The anatomy of a DQG certificate for silanol (H₃SiOH), (12e, 11o)

The model geometry is Cs, with these bond lengths in Å: Si–O 1.66; O–H1 0.96; Si–H2, Si–H3 1.49; Si–H4 1.48. Angles: H4–Si–O 106°, H2–Si–O 112°, H1–O–Si 120°. Dihedrals: H2–Si–O–H1 61°, H4–Si–O–H1 180°. H is the Coulomb Hamiltonian of 12 electrons in the 11 natural orbitals of a ¹A′ CASSCF/def2-SVP solution, with 7 inner orbitals (6 a′, 1 a″) kept full. This finite model is defined by its integrals in double precision, and its lower bounds say nothing about the continuum.

Orbitals (Cs labels; main atomic weights; outer means beyond the valence shells):
1 (a′): σ(Si–H2, Si–H3); H2/H3 1s 47%, Si 3s 38%
2 (a″): σ(Si–H2, Si–H3); H2/H3 1s 58%, Si 3p 39%
3 (a′): σ(Si–H4); H4 1s 44%, Si 3p 29%
4 (a″): O 2p
5 (a′): σ(Si–O); O 2p 69%, Si 3p 19%
6 (a′): σ(O–H1); O 2p 60%, H1 1s 27%
7 (a′): σ*(Si–O, Si–H); Si 3s 28%, H2/H3 1s 11%, Si 3p 11%, non-valence 24%
8 (a′): σ*(O–H1); H1 1s 42%, O 2p 22%
9 (a″): outer O p
10 (a′): σ*(Si–H4); Si 3p 40%, H4 1s 31%, non-valence 13%
11 (a′): σ*(Si–H2, Si–H3); Si 3p 41%, H2/H3 1s 31%, non-valence 18%

The determinant Φ with occupations |22222200000⟩ lies at −366.0007 hartree. E is H's lowest singlet eigenvalue, in millihartree (mEh) from there, and −E will be called the correlation energy. Which spin and symmetry blocks of the D, Q and G conditions carry the lower bound, and which squares hold its slack?

Energy bounds are rounded outwards (lower ones down, upper ones up). The gaps and percentages that follow come from the printed numbers, except the channels' shares in Φ and Ψ, which are rounded to add up to 100%.

⟨H⟩ is linear in the one- and two-electron density matrices (the moments), so its minimum under conditions that every state obeys is a lower bound, here certified in interval arithmetic. The minimizing moments are called the optimum. With annihilators a, occupations n = a†a and their total N, ⟨B†B⟩ ≥ 0 for any linear combination B of monomials aa (D), a†a† (Q) or a†a (G). The moments are spin-invariant, and obey the sum rules ⟨X(N − 12)⟩ = ⟨XS_z⟩ = 0 for X = 1 or a†a. So the 12 electrons form 21 singlet and 45 triplet pairs, and the 10 holes 15 and 30. The singlet operators are P(p,q) = (a_p↑a_q↓ + a_q↑a_p↓)/√2, P(p,p) = a_p↑a_p↓ and C(p,q) = (a†_p↑a_q↑ + a†_p↓a_q↓)/√2, and the triplets are represented by R(p,q) = a_p↑a_q↑ and M(p,q) = a†_p↑a_q↓. Each condition thus splits into a singlet and a triplet channel, which are matrices with a row for each operator.

Full CI (30,744 ¹A′ functions) gives a state Ψ with the leading weights |22222200000⟩ 0.953, |22211210100⟩ 0.0041, |22202200200⟩ 0.0036, |22212101100⟩ 0.0035, |22222002000⟩ 0.0032, |22022200020⟩ 0.0028 and occupations 1.994, 1.993, 1.982, 1.980, 1.978, 1.977, 0.025, 0.023, 0.020, 0.017, 0.011. Ψ proves E ≤ −113.43 and is numerically exact, so a lower bound's gap to that is its own slack. DQG gives E ≥ −121.73 in 3.6 s, a gap of 8.30 mEh, or 7.3% of the correlation energy.

The multipliers found write H − L = Σ w B†B, with L the bound and w ≥ 0 in mEh, up to the sum rules and the spin average. So in Φ the squares add up to −L = 121.73 mEh. These are the largest, with the leading terms of each normalized B (all such details are uncertified).
block | terms of B that annihilate Φ | its other terms | w | ⟨B†B⟩ in Φ | product
G singlet A′ | 0.41 C(4,9) − 0.38 C(5,7) − 0.33 C(6,8) + … | 0.21 C(4,4) − 0.19 C(1,1) − 0.18 C(2,2) + 0.16 C(5,5) + 0.16 C(6,6) + … | 2348 | 0.024 | 56.4
G singlet A′ | 0.62 C(6,8) − 0.31 C(6,7) + 0.23 C(3,8) + … | 0.24 C(6,6) − 0.16 C(3,3) − 0.11 C(1,1) − 0.10 C(2,2) + 0.10 C(4,4) + … | 959 | 0.012 | 11.5
G triplet A′ | 0.56 M(4,9) − 0.46 M(5,7) − 0.42 M(6,8) + … | −0.05 M(9,4) + 0.05 M(7,5) + 0.05 M(8,6) − 0.03 M(7,6) − 0.02 M(10,5) + … | 946 | 0.0094 | 8.89
G singlet A′ | 0.52 C(3,10) − 0.36 C(5,10) − 0.34 C(6,8) + … | −0.18 C(3,3) + 0.07 C(5,5) + 0.07 C(4,4) + 0.06 C(10,3) + 0.03 C(1,1) + … | 723 | 0.0082 | 5.93
That is 68% of the sum.

In Ψ they add up to the gap, and the bound would be exact if every B annihilated Ψ. These are the largest there.
block | terms of B that annihilate Φ | its other terms | w | ⟨B†B⟩ in Ψ | product
G singlet A′ | 0.41 C(4,9) − 0.38 C(5,7) − 0.33 C(6,8) + … | 0.21 C(4,4) − 0.19 C(1,1) − 0.18 C(2,2) + 0.16 C(5,5) + 0.16 C(6,6) + … | 2348 | 0.00025 | 0.587
G singlet A′ | 0.62 C(6,8) − 0.31 C(6,7) + 0.23 C(3,8) + … | 0.24 C(6,6) − 0.16 C(3,3) − 0.11 C(1,1) − 0.10 C(2,2) + 0.10 C(4,4) + … | 959 | 0.00043 | 0.412
G singlet A′ | 0.49 C(3,10) + 0.39 C(4,9) − 0.37 C(5,7) + … | 0.14 C(1,1) − 0.13 C(4,4) + 0.12 C(2,2) − 0.11 C(6,6) − 0.07 C(5,5) + … | 622 | 0.00044 | 0.274
Q triplet A′ | 0.64 R†(6,8) − 0.48 R†(5,7) + 0.25 R†(4,9) + … | none above 0.01 | 400 | 0.00062 | 0.248
That is 18% of the sum.

Each channel's share of those two sums, over all its squares before rounding, and the bound without it:
channel | rows | in Φ | in Ψ | E ≥ without it | factor on the gap
D singlet | 66 | 7% | 5% | −125.09 | ×1.40
D triplet | 55 | < 1% | 1% | −121.78 | ×1.01
Q singlet | 66 | 10% | 14% | −128.63 | ×1.83
Q triplet | 55 | < 1% | 8% | −123.34 | ×1.19
G singlet | 121 | 69% | 56% | −979 | ×104
G triplet | 121 | 14% | 16% | −137.3 | ×2.88

Without the G singlet, the optimum violates G, for example on orbitals 2 [σ(Si–H2, Si–H3)], 4 [O 2p] and 9 [outer O p]. Take B₁ = n₂↑, B₂ = n₄↑ and B₃ = n₉↓.
rounded mean of | Ψ | optimum
B₁†B₁ = n₂↑ | 0.996 | 0.616
B₂†B₂ = n₄↑ | 0.990 | 0.546
B₃†B₃ = n₉↓ | 0.010 | 0.408
B₁†B₂ = n₂↑n₄↑ | 0.986 | 0.572
B₁†B₃ = n₂↑n₉↓ | 0.010 | 0.383
B₂†B₃ = n₄↑n₉↓ | 0.006 | 0.013
For B = B₁ − B₂ − B₃, the last column gives ⟨B†B⟩ = 0.616 + 0.546 + 0.408 − 2×0.572 − 2×0.383 + 2×0.013 = −0.314, against 0.016 in Ψ.

Without the G triplet, the optimum violates G, for example on orbitals 4 [O 2p] and 9 [outer O p]. Take B₁ = a†₄↑a₄↓ and B₂ = a†₉↑a₉↓.
rounded mean of | Ψ | optimum
B₁†B₁ = (1−n₄↑)n₄↓ = n₄↓ − n₄↑n₄↓ | 0.006 | 0.002
B₂†B₂ = (1−n₉↑)n₉↓ = n₉↓ − n₉↑n₉↓ | 0.006 | 0.001
B₁†B₂ = a†₄↓a₄↑a†₉↑a₉↓ = a†₄↓a†₉↑a₉↓a₄↑ | −0.005 | −0.006
In the last column the cross term's size exceeds the Cauchy–Schwarz limit √(0.002×0.001) = 0.001. For B = B₁ + B₂, ⟨B†B⟩ = 0.002 + 0.001 − 2×0.006 = −0.009, against 0.002 in Ψ.

Without the Q singlet, the optimum violates Q, for example on orbitals 1, 2 [σ(Si–H2, Si–H3)] and 11 [σ*(Si–H2, Si–H3)]. Take B₁ = a†₁₁↑a†₁₁↓, B₂ = a†₁↑a†₁↓ and B₃ = a†₂↑a†₂↓.
rounded mean of | Ψ | optimum
B₁†B₁ = (1−n₁₁↑)(1−n₁₁↓) = 1 − n₁₁↑ − n₁₁↓ + n₁₁↑n₁₁↓ | 0.9923 | 0.9894
B₂†B₂ = (1−n₁↑)(1−n₁↓) = 1 − n₁↑ − n₁↓ + n₁↑n₁↓ | 0.0022 | 0.0044
B₃†B₃ = (1−n₂↑)(1−n₂↓) = 1 − n₂↑ − n₂↓ + n₂↑n₂↓ | 0.0030 | 0.0042
B₁†B₂ = a₁₁↓a₁₁↑a†₁↑a†₁↓ = a†₁↑a†₁↓a₁₁↓a₁₁↑ | −0.0382 | −0.0631
B₁†B₃ = a₁₁↓a₁₁↑a†₂↑a†₂↓ = a†₂↑a†₂↓a₁₁↓a₁₁↑ | −0.0403 | −0.0517
B₂†B₃ = a₁↓a₁↑a†₂↑a†₂↓ = a†₂↑a†₂↓a₁↓a₁↑ | 0.0025 | −0.0033
For B = B₁ + 6B₂ + 6B₃, the last column gives ⟨B†B⟩ = 0.9894 + 36×0.0044 + 36×0.0042 − 12×0.0631 − 12×0.0517 − 72×0.0033 = −0.3162, against 0.4175 in Ψ.

Without the D singlet, the optimum violates D, for example on orbitals 6 [σ(O–H1)], 7 [σ*(Si–O, Si–H)] and 8 [σ*(O–H1)]. Take B₁ = a₆↓a₆↑, B₂ = a₇↓a₇↑ and B₃ = a₈↓a₈↑.
rounded mean of | Ψ | optimum
B₁†B₁ = n₆↑n₆↓ | 0.9828 | 0.9837
B₂†B₂ = n₇↑n₇↓ | 0.0046 | 0.0044
B₃†B₃ = n₈↑n₈↓ | 0.0048 | 0.0037
B₁†B₂ = a†₆↑a†₆↓a₇↓a₇↑ | −0.0198 | −0.0308
B₁†B₃ = a†₆↑a†₆↓a₈↓a₈↑ | −0.0580 | −0.0639
B₂†B₃ = a†₇↑a†₇↓a₈↓a₈↑ | 0.0017 | −0.0033
For B = B₁ + 6B₂ + 8B₃, the last column gives ⟨B†B⟩ = 0.9837 + 36×0.0044 + 64×0.0037 − 12×0.0308 − 16×0.0639 − 96×0.0033 = −0.3299, against 0.4532 in Ψ.

Without the Q triplet, the optimum violates Q, for example on orbitals 1, 2 [σ(Si–H2, Si–H3)], 7 [σ*(Si–O, Si–H)], 9 [outer O p] and 11 [σ*(Si–H2, Si–H3)]. Take B₁ = a†₂↑a†₉↑, B₂ = a†₁↑a†₇↑ and B₃ = a†₁↑a†₁₁↑.
rounded mean of | Ψ | optimum
B₁†B₁ = (1−n₂↑)(1−n₉↑) = 1 − n₂↑ − n₉↑ + n₂↑n₉↑ | 0.00336 | 0.00155
B₂†B₂ = (1−n₁↑)(1−n₇↑) = 1 − n₁↑ − n₇↑ + n₁↑n₇↑ | 0.00224 | 0.00151
B₃†B₃ = (1−n₁↑)(1−n₁₁↑) = 1 − n₁↑ − n₁₁↑ + n₁↑n₁₁↑ | 0.00082 | 0.00039
B₁†B₂ = a₉↑a₂↑a†₁↑a†₇↑ = a†₁↑a†₇↑a₉↑a₂↑ | 0.00027 | 0.00091
B₁†B₃ = a₉↑a₂↑a†₁↑a†₁₁↑ = a†₁↑a†₁₁↑a₉↑a₂↑ | −0.00043 | −0.00058
B₂†B₃ = −(1 − n₁↑)a†₁₁↑a₇↑ | 0.00097 | 0.00060
For B = B₁ − B₂ + B₃, the last column gives ⟨B†B⟩ = 0.00155 + 0.00151 + 0.00039 − 2×0.00091 − 2×0.00058 − 2×0.00060 = −0.00073, against 0.00308 in Ψ.

Dropping a single symmetry block of G gives these lower bounds, and factors on the gap.
symmetry | rows | singlet | triplet
A′ | 73 | −956 (×102) | −135.9 (×2.71)
A″ | 48 | −130.49 (×2.06) | −121.98 (×1.03)